A random-field ferromagnet on the kagome lattice, repeating every 12 sites

The infinite kagome lattice consists of the integer points (x, y) with x and y not both even, with metric R² = x² + xy + y². Spins σ = ±1 have H = −Σ J σσ′ − Σ η σ, with bonds on the pairs at R² = 1. The couplings have periods (4,0) and (0,4). A cell's sites are a (1,0), b (3,0), c (0,1), d (1,1), e (2,1), f (3,1), g (1,2), h (3,2), i (0,3), j (1,3), k (2,3), l (3,3). Two letters name a bond, which may cross into the next cell. Unless listed, J = 1 and η = 0.

Sample 1: η = −2 on f; η = 2 on e; η = −3 on j; η = −4 on g; η = 4 on b, i.
Sample 2: η = −2 on b; η = −3 on f; η = −4 on c, k; η = 4 on d.
Sample 3: η = −1 on e; η = 2 on c, d; η = −3 on b; η = 3 on f; η = −4 on l; η = 4 on a, h, k.
Sample 4: η = −3 on g; η = 3 on j; η = −4 on f; η = 4 on e.

Bound each sample's ground-state energy per cell, E₀, over all configurations of the infinite lattice.

Per cell, E = −S + 2W, where S is the sum of the strengths |J| and |η|, and W is that sum over the broken (positive) terms. A path of bonds between opposite fields, written [a…b], must break a bond or an end's field. If such paths are weighted so that those through each term add to at most its strength, their total weight is at most W. Those tried here repeat no letter and have at most 6 terms.

Sample 1 has S = 43. Its shortest candidates have 3 terms ([bf], [ef], [eg], [gi], [ij]), and the best weights give W ≥ 5. Breaking bf, ef, eg, gi, ij in every cell would pay for these, but gives [edg] no break. Allowing up to 4, 5, 6 terms (15, 36, 95 candidates) gives 6, 7, 8.
The certificate puts weight 1 on [bf], [ef], [gi], [ij], [beg], [edg], [blkaj], [ilhkj]. So E₀ ≥ −43 + 2·8 = −27.
Setting σ = +1 only on b, i breaks be, bf, bl, gi, ij, il, e (a single letter is a field), so W = 8 and E₀ = −27. The shortest paths proved 63% of W. A ground state can break terms with spare strength only at zero density, and here these are ac, ad, bi, cd, cf, ch, fh, gj, b, g, i.

Sample 2 has S = 41. Its shortest candidate has 3 terms ([cd]), and the best weights give W ≥ 1. Breaking cd in every cell would pay for it, but gives [bed] no break. Allowing up to 4, 5 terms (6, 19 candidates) gives 3, 4.
The certificate puts weight 1 on [cd], [bed], [dak], [bigd]. So E₀ ≥ −41 + 2·4 = −33.
Setting σ = +1 only on d breaks ad, cd, de, dg, so W = 4 and E₀ = −33. The shortest paths proved 25% of W. Strength is spare on ac, aj, bf, bl, cf, ch, ef, eg, fh, gj, hk, hl, ij, il, jk, kl, c, f, k.

Sample 3 has S = 51. Its shortest candidates have 3 terms ([bf], [de], [ef], [hl], [kl]), and the best weights give W ≥ 4. Breaking bf, hl, kl, e in every cell would pay for these, but gives [bef] no break. Allowing up to 4, 5 terms (23, 80 candidates) gives 5, 7.
The certificate puts weight 1 on [bf], [ef], [hl], [kl], [bed], [bijk], [dgil]. So E₀ ≥ −51 + 2·7 = −37.
Setting σ = −1 only on b, i, l breaks be, bf, gi, hl, ij, kl, e, so W = 7 and E₀ = −37. The shortest paths proved 57% of W. Strength is spare on ac, ad, aj, ak, bl, cd, cf, ch, eg, fh, gj, hk, a, c, f, h, k, l.

Sample 4 has S = 38. Its shortest candidates have 3 terms ([ef], [eg], [gj]), and the best weights give W ≥ 3. Breaking ef, eg, gj in every cell would pay for these, but gives [ebf] no break. Allowing up to 4, 5 terms (6, 13 candidates) gives 5, 7.
The certificate puts weight 1 on [ef], [eg], [gj], [ebf], [gij], [edcf], [fhkj]. So E₀ ≥ −38 + 2·7 = −24.
Setting σ = +1 on the whole cell breaks f, g, so W = 7 and E₀ = −24. The shortest paths proved 43% of W. Strength is spare on ac, ad, aj, ak, bi, bl, ch, dg, hl, il, kl.

All this took 0.1 s.